Ground state of a quantum tree with nine Dirichlet ends

The wires are AB, AD, BC, BE, CF, DG, GH, GI, IJ, IK, IL, AO, CO, DO, FO, FO, HO, HO, JO, JO of length 1. On each, the Hamiltonian is −d²/dx². At an end marked O, ψ = 0. At the vertices A to L, ψ is continuous and its outgoing slopes add up to zero. Bound the lowest level λ₁.

Bounds are rounded outwards (lower ones down, upper ones up), and the tabulated energies are rounded up. Gaps come from the printed bounds.

The total length is 20, and cutting BE, IK or IL would isolate a part from O, so rearrangement onto an interval with one free end gives λ₁ ≥ π²/1600 ≥ 0.00616.

The torsion function w solves −w″ = 1. Its vertex values, named after the vertices, obey Σ(own − neighbour's)/ℓ = Σℓ/2, summed over a vertex's wires, of lengths ℓ:

6A − 2B − 2D = 3
−2A + 6B − 2C − 2E = 3
−2B + 6C − 2F = 3
−2A + 6D − 2G = 3
−2B + 2E = 1
−2C + 6F = 3
−2D + 6G − 2H − 2I = 3
−2G + 6H = 3
−G + 4I − J − K − L = 2
−2I + 6J = 3
−2I + 2K = 1
−2I + 2L = 1

So (A, B, C, D, E, F, G, H, I, J, K, L) = (714, 964, 594, 713, 1119, 353, 960, 475, 1227, 564, 1382, 1382)/310.

wire | ℓ | w, with x from the first end | maximum | ∫w | ∫w²
AB | 1 | 357/155 + 81x/62 − x²/2 | 3.110 at B | 2.790 | 7.84
AD | 1 | 357/155 + 77x/155 − x²/2 | 2.427 at x = 77/155 | 2.385 | 5.69
BC | 1 | 482/155 − 43x/62 − x²/2 | 3.110 at B | 2.596 | 6.86
BE | 1 | 482/155 + x − x²/2 | 3.610 at E | 3.443 | 11.88
CF | 1 | 297/155 − 43x/155 − x²/2 | 1.916 at C | 1.611 | 2.65
DG | 1 | 23/10 + 201x/155 − x²/2 | 96/31 at G | 2.782 | 7.79
GH | 1 | 96/31 − 33x/31 − x²/2 | 96/31 at G | 2.398 | 5.96
GI | 1 | 96/31 + 211x/155 − x²/2 | 3.958 at I | 3.611 | 13.10
IJ | 1 | 1227/310 − 254x/155 − x²/2 | 3.958 at I | 2.972 | 9.22
IK | 1 | 1227/310 + x − x²/2 | 4.458 at K | 4.291 | 18.44
IL | 1 | 1227/310 + x − x²/2 | 4.458 at L | 4.291 | 18.44
AO | 1 | 357/155 − 559x/310 − x²/2 | 2.303 at A | 1.235 | 1.97
CO | 1 | 297/155 − 439x/310 − x²/2 | 1.916 at C | 1.041 | 1.39
DO | 1 | 23/10 − 9x/5 − x²/2 | 23/10 at D | 37/30 | 1.96
FO | 1 | 353/310 − 99x/155 − x²/2 | 1.139 at F | 0.653 | 0.54
FO | 1 | 353/310 − 99x/155 − x²/2 | 1.139 at F | 0.653 | 0.54
HO | 1 | 95/62 − 32x/31 − x²/2 | 1.532 at H | 0.849 | 0.92
HO | 1 | 95/62 − 32x/31 − x²/2 | 1.532 at H | 0.849 | 0.92
JO | 1 | 282/155 − 409x/310 − x²/2 | 1.819 at J | 0.993 | 1.26
JO | 1 | 282/155 − 409x/310 − x²/2 | 1.819 at J | 0.993 | 1.26

For a positive function, the least value of −w″/w is a lower bound (Barta), so λ₁ ≥ 1/max w ≥ 0.2243. As a trial state, w gives λ₁ ≤ ∫w/∫w² ≈ 41.67/118.6, at most 0.3514.

Grounding one more vertex (ψ = 0 there) gives a lowest level of at most λ₂. The new torsion function peaks at 109/26 for A, 4.320 for B, 4.405 for C, 3.790 for D, 4.387 for E, 4.445 for F, 33/10 for G, 4.001 for H, 3.436 for I, 3.559 for J, 3.522 for K and 3.522 for L. With G grounded it has A = 9/5, B = 14/5, C = 9/5, D = 11/10, E = 33/10, F = 11/10, H = 1/2, I = 21/10, J = 6/5, K = 13/5, L = 13/5 and peaks at E, so Barta gives λ₂ ≥ 0.303.

The energy of w is 41.67/118.6 ≈ 0.3513, and its variance is 20/118.6 − 0.3513² ≈ 0.0452. Temple's inequality needs λ₂ above that energy, so 0.303 is of no use with w. Each further step solves −v″ = w and replaces w by v. The table gives its energy and variance, and Temple's bound both with λ₂ ≥ 0.303 and with λ₂ ≥ 0.463, which an exact count of levels proves.

step | upper | variance | lower, with 0.303 | with 0.463 | smaller gap/upper | time so far
1 | 0.3514 | 0.0452 | no bound | no bound | – | <1 ms
2 | 0.3264 | 0.00208 | no bound | 0.3111 | 4.7% | 3 ms
3 | 0.3209 | 0.000685 | no bound | 0.3160 | 1.5% | 6 ms
4 | 0.3185 | 0.00032 | no bound | 0.3162 | 0.72% | 10 ms

With the bound on λ₂ at 1.45 times the last energy, this converges slowly. On a wire of length ℓ, a solution of energy k² is fixed by its end values, which allows an exact count. The number of levels below k² is Σ⌊kℓ/π⌋ plus the number of negative Gaussian pivots of the vertex matrix with diagonal Σ cot kℓ and off-diagonals −1/sin kℓ.

Here every kℓ is below π, so only the pivots count.

k | pivots, A to L | count
0.5623 | 4.76, 4.02, 3.89, 3.86, 0.469, 3.43, 3.74, 3.82, 5.17, 4.08, 0.794, 0.00046 | 0
0.5624 | 4.76, 4.02, 3.88, 3.85, 0.469, 3.43, 3.74, 3.82, 5.17, 4.08, 0.793, −0.00023 | 1

The count alone gives 0.31618 ≤ λ₁ ≤ 0.31630. The iteration's best lower bound is sharper, so in all 0.3162 ≤ λ₁ ≤ 0.31630.